Frustrating spins 1/2 and 7/2 on a sawtooth ring of 3 triangles

Sites 1, 3, 5 have spin s = 7/2; sites 2, 4, 6 have spin s = 1/2. H = Σ J Sᵢ·Sⱼ over 9 bonds:
J = 1 on 1–2, 1–6, 2–3, 3–4, 4–5, 5–6
J = x on 1–3, 1–5, 3–5
As x rises from 0, bound the first point x* at which the ground state's total spin changes.

Bounds are rounded outwards (lower ones down, upper ones up), and the intercepts and slopes of the states' lines are rounded up. Percentages come from the printed bounds.

Write H = A + xB. For x ≤ 0, Lieb–Mattis applies to the sublattices {1,3,5} and {2,4,6}, of spins 3×7/2 = 21/2 and 3×1/2 = 3/2, so S = 9. Let E be the lowest energy with S = 9, and F that of the other 12 sectors. Certified diagonalization (<0.1 s) gives, at x = 0:
S | multiplets | energy ≥ | slope ⟨B⟩ ≤
5 | 52 | −8.968 | −0.749
6 | 44 | −9.686 | 6.988
7 | 36 | −10.420 | 15.717
8 | 28 | −11.181 | 25.452
9 | 20 | −11.956 | 36.188
10 | 12 | −5.018 | 36.494
11 | 5 | 2.499 | 36.751
12 | 1 | 10.499 | 36.751
The 5 sectors left out have energy ≥ −8.296.

Split B into solvable pieces, with S(…) summing spins:
  0.5 S(1,3,5)² ≥ 0.5×(1/2)×(3/2) = 0.375
Subtract the squares' s(s+1) terms, 1.5×15.75 = 23.625. So B ≥ 0.375 − 23.625 = −23.25. By Weyl, F ≥ −11.181 − 23.25x while E's state at x = 0 gives E ≤ −11.955 + 36.188x, so x* ≥ 0.774/59.438 ≥ 0.0130.

E and F are concave, so they lie above their chords and below their states' lines ⟨A⟩ + x⟨B⟩. The spin holds while one of E's lines is under F's chords, and has changed once one of F's lines is under E's chords. A coarse scan first finds the spin changed at x = 0.5, so start there.
x = 0.5: E ≥ 5.683 with line −10.739 + 32.847x, and F ≥ −18.162 (S = 0) with line −6.76 − 22.802x.
  −11.955 + 36.188x minus F's chord is −0.774 at 0 and 24.301 at 0.5, so x* ≥ 0.5×0.774/25.075 ≥ 0.015.
  S = 8's line from x = 0, −11.18 + 25.452x, minus E's chord is 0.776 at 0 and −4.137 at 0.5, so x* ≤ 0.5×0.776/4.913 ≤ 0.079.
x = 0.05: E ≥ −10.149 with line −11.953 + 36.112x, and F ≥ −9.91 (S = 8) with line −11.177 + 25.35x.
  [0, 0.05] is safe: at worst, at 0.05, −10.147 < −9.910.
  −11.953 + 36.112x minus F's chord is −0.2374 at 0.05 and 24.265 at 0.5, so x* ≥ 0.05 + 0.45×0.2374/24.5024 ≥ 0.054.
  −11.177 + 25.35x minus E's chord is 0.2395 at 0.05 and −4.185 at 0.5, so x* ≤ 0.05 + 0.45×0.2395/4.4245 ≤ 0.075.
x = 0.08: E ≥ −9.0656 with line −11.9501 + 36.0581x, and F ≥ −9.1705 (S = 7) with line −10.4106 + 15.5035x.
  −11.9501 + 36.0581x minus F's chord is −0.237195 at 0.05 and 0.105048 at 0.08, so x* ≥ 0.05 + 0.03×0.237195/0.342243 ≥ 0.0707.
  −11.177 + 25.35x minus E's chord is 0.2395 at 0.05 and −0.0834 at 0.08, so x* ≤ 0.05 + 0.03×0.2395/0.3229 ≤ 0.0723.
x = 0.0715: E ≥ −9.3722 with line −11.9513 + 36.0738x, and F ≥ −9.3655 (S = 8) with line −11.1743 + 25.2995x.
  [0.05, 0.0715] is safe: at worst, at 0.0715, −9.372 < −9.366.
  −11.9513 + 36.0738x minus F's chord is −0.0065233 at 0.0715 and 0.105104 at 0.08, so x* ≥ 0.0715 + 0.0085×0.0065233/0.1116273 ≥ 0.07199.
  −11.1743 + 25.2995x minus E's chord is 0.00681425 at 0.0715 and −0.08474 at 0.08, so x* ≤ 0.0715 + 0.0085×0.00681425/0.09155425 ≤ 0.07214.

So 0.07199 ≤ x* ≤ 0.07214. The width is 0.21% of the lower end, and Weyl's bound reached 18% of that end. To first order in x, S = 8 would cross at (−11.181 + 11.956)/(36.188 − 25.452) ≈ 0.0722. Classical spins start to cant near 0.0714. Further diagonalization finds a ground state with S = 8 at x = 0.0723; S = 0 at x = 0.5, 1, 1.5, 2, 3, 5 and 10.